Anisotropic Rabi model: seventh level of a sector

A doublet (σz = ±1, σ₊ = σ₋† = |↑⟩⟨↓|) couples to an untruncated oscillator a. In units of a's quantum,
H = a†a + 0.5σz + 0.4(aσ₊ + a†σ₋) + 0.2(a†σ₊ + aσ₋).
Enclose the seventh-lowest eigenvalue E among the states that H connects to |0,↓⟩ (no quanta).

Bounds are rounded outwards (lower ones down, upper ones up). Gaps come from the printed numbers.

aσ₊ annihilates |0,↓⟩, and a†σ₊ and a†σ₋ alternately generate |0,↓⟩, |1,↑⟩, |2,↓⟩, |3,↑⟩, |4,↓⟩, …. In this chain d(n) = ⟨n|H|n⟩ and β(n) = ⟨n−1|H|n⟩², counting sites from 0.
|2j,↓⟩: d(2j) = 2j − 0.5, β(2j) = 0.16(2j).
|2j+1,↑⟩: d(2j+1) = (2j+1) + 0.5 = 2j + 1.5, β(2j+1) = 0.04(2j+1).
Thus d = −0.5, 1.5, 1.5, 3.5, 3.5, 5.5, 5.5, 7.5, … and β = 0, 0.04, 0.32, 0.12, 0.64, 0.2, 0.96, 0.28, ….

For any weight q > 0, a link can lower the energy by at most qψ(n)² + (β/q)ψ(n−1)², by a completed square. So H ≥ diag R, with R(n) = d(n) − q(n) − β(n+1)/q(n+1) and q(0) = 0. For the tail, q(2j) = 0.125(2j) and q(2j+1) = 0.125(2j+1) give
R(2j) = 2j − 0.5 − 0.125(2j) − 0.32 = 1.75j − 0.82,
R(2j+1) = 2j + 1.5 − 0.125(2j+1) − 1.28 = 1.75j + 0.095.
Beyond site 11, R(n) ≥ R(12) = 9.68 ≥ x = 6.161, so there the pivots of H − x, eliminated inwards by p(n) = d(n) − x − β(n+1)/p(n+1), are at least q(n). From q(12) = 1.5, rounding down:
p(11): 5.339 − 1.92/1.5 → 4.059
p(10): 3.339 − 0.44/4.059 → 3.23
p(9): 3.339 − 1.6/3.23 → 2.843
p(8): 1.339 − 0.36/2.843 → 1.212
p(7): 1.339 − 1.28/1.212 → 0.282
p(6): −0.661 − 0.28/0.282 → −1.654
p(5): −0.661 + 0.96/1.654 → −0.081
p(4): −2.661 + 0.2/0.081 → −0.192
p(3): −2.661 + 0.64/0.192 → 0.672
p(2): −4.661 − 0.12/0.672 → −4.84
p(1): −4.661 + 0.32/4.84 → −4.595
p(0): −6.661 + 0.04/4.595 → −6.653
With six negative pivots, Sylvester's law of inertia allows at most six levels below x, so E ≥ 6.161.

Cutting the chain after site 11 can only raise each level (Ritz). At x = 6.163, rounding up:
p(11): 5.337 → 5.337
p(10): 3.337 − 0.44/5.337 → 3.255
p(9): 3.337 − 1.6/3.255 → 2.846
p(8): 1.337 − 0.36/2.846 → 1.211
p(7): 1.337 − 1.28/1.211 → 0.281
p(6): −0.663 − 0.28/0.281 → −1.659
p(5): −0.663 + 0.96/1.659 → −0.084
p(4): −2.663 + 0.2/0.084 → −0.282
p(3): −2.663 + 0.64/0.282 → −0.393
p(2): −4.663 + 0.12/0.393 → −4.357
p(1): −4.663 + 0.32/4.357 → −4.589
p(0): −6.663 + 0.04/4.589 → −6.654
Seven are negative, so E < 6.163.

Likewise, with more digits and enough sites to converge, for levels 1 to 8:
level | uncoupled | lower | upper
1 | −0.5 | −0.5215 | −0.5214
2 | 1.5 | 0.9211 | 0.9212
3 | 1.5 | 2.0192 | 2.0193
4 | 3.5 | 2.7153 | 2.7154
5 | 3.5 | 4.1687 | 4.1688
6 | 5.5 | 4.6208 | 4.6209
7 | 5.5 | 6.1620 | 6.1621
8 | 7.5 | 6.6557 | 6.6558
Levels 5 and 6 stay at least 0.452 apart.

Levels 6 to 8 have the mean spacing D ≈ 1.02. Each row is a separate certificate, whose pivots keep more digits than the worked ones.
last site kept | lower (pivots) | upper (chain cut there) | gap/D | time
6 | 5.34 (tail) | 6.52 | 1.2 | 4 ms
7 | 6.04 | 6.41 | 0.36 | 3 ms
8 | 6.097 | 6.196 | 0.097 | 3 ms
10 | 6.16153 | 6.16219 | 6.5e-4 | 4 ms
11 | 6.161983 | 6.162035 | 5.1e-5 | 5 ms
13 | 6.162022608 | 6.162022644 | 3.5e-8 | 3 ms
(tail): set by the least R further out.

The uncertified eigenvector's largest weights are 33% on |7,↑⟩, 29% on |8,↓⟩ and 27% on |5,↑⟩, with ⟨a†a⟩ ≈ 6.66 and ⟨σz⟩ ≈ 0.218.